Spin conditions in density-matrix bounds: HCNH with its H1–C–N–H2 dihedral at 150°, (5e, 5o)

The model geometry is planar Cs, with these bond lengths in Å: C–N 1.23; C–H1 1.11; N–H2 1.03. Angles: H1–C–N 125°, H2–N–C 118°. Dihedral: H1–C–N–H2 180°. From there the two halves turn rigidly about C–N, until the dihedral H1–C–N–H2 is 150°. H is the Coulomb Hamiltonian of 5 electrons in the 5 natural orbitals of a doublet CASSCF/cc-pVDZ solution, with 5 inner orbitals kept full. This finite model is defined by its integrals in double precision, and its lower bounds say nothing about the continuum.

Orbitals (main atomic weights):
1: σ(C–N); N 2p 58%, C 2p 24%
2: π(C–N); N 2p 57%, C 2p 41%
3: mixed; C 2p 62%, C 2s 16%
4: π*(C–N); C 2p 57%, N 2p 41%
5: σ*(C–N); C 2p 33%, N 2p 23%, N 2s 18%, non-valence 10%

The determinant Φ with occupations |22100⟩ and unpaired spins up lies at −93.3946 hartree. E is H's lowest doublet eigenvalue, in millihartree (mEh) from there, and −E will be called the correlation energy. How much does each way of imposing the spin tighten the lower bound, and can the bounds order the doublet and the quartet of this H?

Energy bounds are rounded outwards (lower ones down, upper ones up). The gaps and percentages that follow come from the printed numbers.

⟨H⟩ is linear in the one- and two-electron density matrices (the moments), so its minimum under conditions that every state obeys is a lower bound, here certified in interval arithmetic. The minimizing moments are called the optimum. With annihilators a, occupations n = a†a and their total N, ⟨B†B⟩ ≥ 0 for any linear combination B of monomials aa (D), a†a† (Q) or a†a (G). For aaa (T1) or a†aa (T2), the three-electron terms cancel in ⟨B†B + BB†⟩ ≥ 0. T2′ is ⟨B†B + CC†⟩ ≥ 0, where C is of type a†aa and B adds single annihilators to it.

Full CI (75 doublet functions) gives a state Ψ with the leading weights |22100⟩ 0.955, |20120⟩ 0.026, |11111⟩ 0.0075, |11210⟩ 0.0028, |21110⟩ 0.0026, |02102⟩ 0.0025 and occupations 1.982, 1.931, 1.003, 0.069, 0.015. Ψ proves E ≤ −63.279 and is numerically exact, so a lower bound's gap to that is its own slack. The lowest quartet (led by |21110⟩ 0.989, |01112⟩ 0.0033) is at most 190.205 and the lowest sextet (led by |11111⟩ 1.00) is at most 1251.8.

With only ⟨X(N − 5)⟩ = 0, for X = 1 or a†a, every spin is admitted. ⟨X(S_z − 1/2)⟩ = 0 admits every S ≥ 1/2. ⟨S²⟩ = 3/4 can also be put on spin-averaged moments. One can also fix ⟨S²⟩ together with any S_z of the doublet. In the top component, S_z = 1/2, which is Ψ's and has 3 ↑ and 2 ↓ electrons, ⟨S₋S₊⟩ = 3/4 − 1/2×3/2 = 0, so ⟨XS₊⟩ = 0 as well.

Lower bounds on E, with gaps over the correlation energy:
imposed | moments | DQG | DQG+T1 | DQG+T1+T2′ | seconds | ⟨S²⟩ at DQG
no spin | 190 | −68.44 (8.2%) | −64.887 (2.5%) | −63.568 (0.46%) | 0.1/0.2/0.9 | 0.74
S², averaged | 190 | −68.42 (8.1%) | −64.709 (2.3%) | −63.566 (0.45%) | 0.1/0.2/0.8 | 0.75
S_z = 1/2 alone | 465 | −65.173 (3.0%) | −63.928 (1.0%) | −63.301 (0.035%) | 0.4/0.7/3.5 | 0.75
S², S_z = 1/2, S₊ | 465 | −65.102 (2.9%) | −63.915 (1.0%) | −63.299 (0.032%) | 0.4/0.7/3.6 | 0.75

The top component closes 65% of the averaged DQG gap.

Even in the top component, the DQG optimum violates T1, for example on orbitals 1 [σ(C–N)], 3 [mixed] and 5 [σ*(C–N)]. Take B₁ = a₅↑a₃↑a₁↓ and B₂ = a₅↑a₁↓a₁↑ (braces are anticommutators).
rounded mean of | Ψ | DQG
{B₁†, B₁} = n₁↓n₃↑n₅↑ + (1−n₁↓)(1−n₃↑)(1−n₅↑) = 1 − n₁↓ − n₃↑ − n₅↑ + n₁↓n₃↑ + n₁↓n₅↑ + n₃↑n₅↑ | 0.0038 | 0.0037
{B₂†, B₂} = n₁↑n₁↓n₅↑ + (1−n₁↑)(1−n₁↓)(1−n₅↑) | 0.0013 | 0.0007
{B₁†, B₂} = −[n₁↓n₅↑ − (1−n₁↓)(1−n₅↑)]a†₃↑a₁↑ = (1 − n₁↓ − n₅↑)a†₃↑a₁↑ | −0.0018 | −0.0021
In the last column the cross term's size exceeds the Cauchy–Schwarz limit √(0.0037×0.0007) = 0.0016. For B = B₁ + 2B₂, ⟨B†B + BB†⟩ = 0.0037 + 4×0.0007 − 4×0.0021 = −0.0019, against 0.0018 in Ψ. Alone, this 2×2 block gives E ≥ −65.084, closing 1.0% of the gap.

There too, the DQG optimum violates T2, for example on orbitals 1 [σ(C–N)], 2 [π(C–N)], 3 [mixed], 4 [π*(C–N)] and 5 [σ*(C–N)]. Take B₁ = a†₄↓a₅↑a₂↑, B₂ = a†₅↓a₅↑a₃↑ and B₃ = a†₅↓a₅↑a₁↑.
rounded mean of | Ψ | DQG
{B₁†, B₁} = n₂↑(1−n₄↓)n₅↑ + (1−n₂↑)n₄↓(1−n₅↑) = n₄↓ − n₂↑n₄↓ + n₂↑n₅↑ − n₄↓n₅↑ | 0.02974 | 0.03200
{B₂†, B₂} = n₃↑n₅↑(1−n₅↓) + (1−n₃↑)(1−n₅↑)n₅↓ | 0.00456 | 0.00405
{B₃†, B₃} = n₁↑n₅↑(1−n₅↓) + (1−n₁↑)(1−n₅↑)n₅↓ | 0.00159 | 0.00119
{B₁†, B₂} = −[n₅↑ + (1−n₅↑)]a†₂↑a†₅↓a₄↓a₃↑ = −a†₂↑a†₅↓a₄↓a₃↑ | 0.00006 | 0.00035
{B₁†, B₃} = −[n₅↑ + (1−n₅↑)]a†₂↑a†₅↓a₄↓a₁↑ = −a†₂↑a†₅↓a₄↓a₁↑ | 0.00386 | 0.00421
{B₂†, B₃} = [n₅↑(1−n₅↓) − (1−n₅↑)n₅↓]a†₃↑a₁↑ = (n₅↑ − n₅↓)a†₃↑a₁↑ | 0.00171 | 0.00196
For B = B₁ + 3B₂ − 6B₃, the last column gives ⟨B†B + BB†⟩ = 0.03200 + 9×0.00405 + 36×0.00119 + 6×0.00035 − 12×0.00421 − 36×0.00196 = −0.00769, against 0.02050 in Ψ. Alone, this 3×3 block gives E ≥ −65.093, closing 0.5% of the gap.

With averaged moments, the DQG optimum violates T1, for example on orbitals 2 [π(C–N)], 3 [mixed] and 4 [π*(C–N)]. Take B₁ = a₄↓a₄↑a₃↑ and B₂ = a₄↑a₃↓a₂↑.
rounded mean of | averaged Ψ | DQG
{B₁†, B₁} = n₃↑n₄↑n₄↓ + (1−n₃↑)(1−n₄↑)(1−n₄↓) = 1 − n₃↑ − n₄↑ − n₄↓ + n₃↑n₄↑ + n₃↑n₄↓ + n₄↑n₄↓ | 0.4923 | 0.4931
{B₂†, B₂} = n₂↑n₃↓n₄↑ + (1−n₂↑)(1−n₃↓)(1−n₄↑) | 0.0025 | 0.0021
{B₁†, B₂} = −[n₄↑ + (1−n₄↑)]a†₃↑a†₄↓a₃↓a₂↑ = −a†₃↑a†₄↓a₃↓a₂↑ | −0.0238 | −0.0471
In the last column the cross term's size exceeds the Cauchy–Schwarz limit √(0.4931×0.0021) = 0.0322. For B = B₁ + 8B₂, ⟨B†B + BB†⟩ = 0.4931 + 64×0.0021 − 16×0.0471 = −0.1261, against 0.2715 in the averaged Ψ.

The quartet is bounded with averaged moments and ⟨S²⟩ = 15/4. With the top component's bounds and the two trial energies, that encloses its height above the doublet.
conditions | quartet ≥ | at least | at most
DQG | 185.14 | 185.14 − (−63.279) = 248.419 | 190.205 − (−65.102) = 255.307
DQG+T1 | 189.857 | 189.857 − (−63.279) = 253.136 | 190.205 − (−63.915) = 254.120
DQG+T1+T2′ | 190.164 | 190.164 − (−63.279) = 253.443 | 190.205 − (−63.299) = 253.504
DQG proves that the doublet is the lower of the two in these orbitals, and the last rung pins the splitting to a width of 0.061, or 0.024% of the trial energies' difference.